Gap at charge neutrality of a Dirac cone in a hexagonal superlattice with plane group p6

In the infinite plane, H = σ·p + U + mσz with p = −i∇ and

U = −0.4 C₁ + 0.3 C₂
m = 0.3
C₁ = cos 2x + cos 2y + cos(2x − 2y)
C₂ = cos(3x − 2y) + cos(2x + y) + cos(x − 3y)

The coordinates are the phases of the reciprocal basis vectors b₁ and b₂, the second anticlockwise of the first, and energies are in units of ħ|b₁| times the cone's velocity. Reciprocal vectors G = (h, j) have integer entries, and |G|² = h² + hj + j². Number the bands in order as …, −1, 1, …, continuing from the bare cones. Bound Δ = min E₁(k) − max E₋₁(k).

Bounds, including those on ‖W‖ and |k| below, are rounded outwards (lower ones down, upper ones up). Percentages and bounds on Δ come from the printed numbers.

Subdivision bounds the two entries of W = U + mσz: −1.21 ≤ 0.3 − 0.4 C₁ + 0.3 C₂ ≤ 1.53 and −1.81 ≤ −0.3 − 0.4 C₁ + 0.3 C₂ ≤ 0.93. So ‖W‖ ≤ 1.81.

H has no lowest level, so a truncated matrix A gives no bound by itself. In the window |E| < 0.68, and for |k| ≤ 0.578, an omitted wave keeps a margin d = |G| − 0.578 − 1.81 − 0.68. If every d is positive, the omitted block of H − E has an inverse between ±1/d, even while W is being switched on. So by the Schur complement, with N states kept, bands −1 and 1 lie between levels N/2 and N/2 + 1 of A − R and the same levels of A + R, where R = Σ W|p⟩⟨p|W/d over the omitted states. A bound counts only if it falls inside the window. Where a coarse search puts the edges:

states | least d | E₋₁ at Γ, in A | certified | E₁ at Γ, in A | certified
14 | (√3 − 0.578) − 2.49 ≈ −1.34 | −0.3000 | no bound | 0.3000 | no bound
38 | (√7 − 0.578) − 2.49 ≈ −0.42 | −0.2783 | no bound | 0.2523 | no bound
86 | (√13 − 0.578) − 2.49 ≈ 0.54 | −0.2633 | [−0.277, −0.249] | 0.2414 | [0.220, 0.259]
170 | (√25 − 0.578) − 2.49 ≈ 1.93 | −0.26205 | [−0.26249, −0.26161] | 0.2385 | [0.2378, 0.2392]
242 | (√36 − 0.578) − 2.49 ≈ 2.93 | −0.26201 | [−0.26210, −0.26192] | 0.23834 | [0.23821, 0.23846]

In A, E₋₁ is too low with 14, 38 or 86 states, and E₁ is too high with 14, 38 or 86 states. The lattice's symmetries, with the spin turned to match, leave 1/6 of the zone, a triangle with corners Γ = (0, 0), K′ = (2/3, −1/3) and K = (1/3, 1/3).

k | bare cones | E₋₁ | E₁
Γ | 0, 0 | [−0.263, −0.261] | [0.238, 0.239]
(1/2, 0) | −0.50, 0.50 | [−0.526, −0.525] | [0.492, 0.494]
K′ | −0.58, 0.58 | [−0.586, −0.584] | [0.547, 0.549]

A is affine in k. On a triangle, the top Ritz value of A + R in the centre's states up to band −1 is convex, and so greatest at a corner. Six triangles give E₋₁ ≤ −0.255:

corners | top Ritz value there
Γ, (1/12, −1/24), (1/12, 1/12) | −0.255, −0.266, −0.283
(1/12, −1/24), (1/6, −1/12), (1/12, 1/12) | −0.266, −0.288, −0.282
(1/12, 1/12), (1/6, −1/12), (1/6, 1/6) | −0.291, −0.271, −0.358
(1/6, −1/12), (1/3, −1/6), (1/6, 1/6) | −0.283, −0.356, −0.337
(1/6, 1/6), (1/3, −1/6), K | −0.366, −0.307, −0.551
(1/3, −1/6), K′, K | −0.349, −0.540, −0.493

For E₁, add to A − R a large multiple of the projector on the centre's states up to band −1. By its rank, the least eigenvalue is still at most the level that bounds E₁. That is concave, and so least at a corner. Six triangles give E₁ ≥ 0.231:

corners | least eigenvalue there
Γ, (1/12, −1/24), (1/12, 1/12) | 0.231, 0.242, 0.259
(1/12, −1/24), (1/6, −1/12), (1/12, 1/12) | 0.243, 0.264, 0.258
(1/12, 1/12), (1/6, −1/12), (1/6, 1/6) | 0.267, 0.247, 0.334
(1/6, −1/12), (1/3, −1/6), (1/6, 1/6) | 0.259, 0.331, 0.312
(1/6, 1/6), (1/3, −1/6), K | 0.341, 0.283, 0.516
(1/3, −1/6), K′, K | 0.324, 0.504, 0.459

Conversely, E₋₁ ≥ −0.26210 at Γ and E₁ ≤ 0.23846 there too, so Δ ≤ 0.50056. The slack is the distance to that, as a share of its size. Now bisect the worst cell repeatedly, each half keeping its parent's bound if that is better.

triangles | max E₋₁ ≤ | min E₁ ≥ | Δ ≥ | slack | time
6 + 6 | −0.255 | 0.231 | 0.486 | 2.9% | 1.4 s
24 + 24 | −0.26192 | 0.23821 | 0.50013 | 0.086% | 6.1 s

So 0.50013 ≤ Δ ≤ 0.50056. Discarding the cells whose bounds rule them out puts the maximum within 0.037 of Γ and the minimum within 0.037 of Γ, up to symmetry.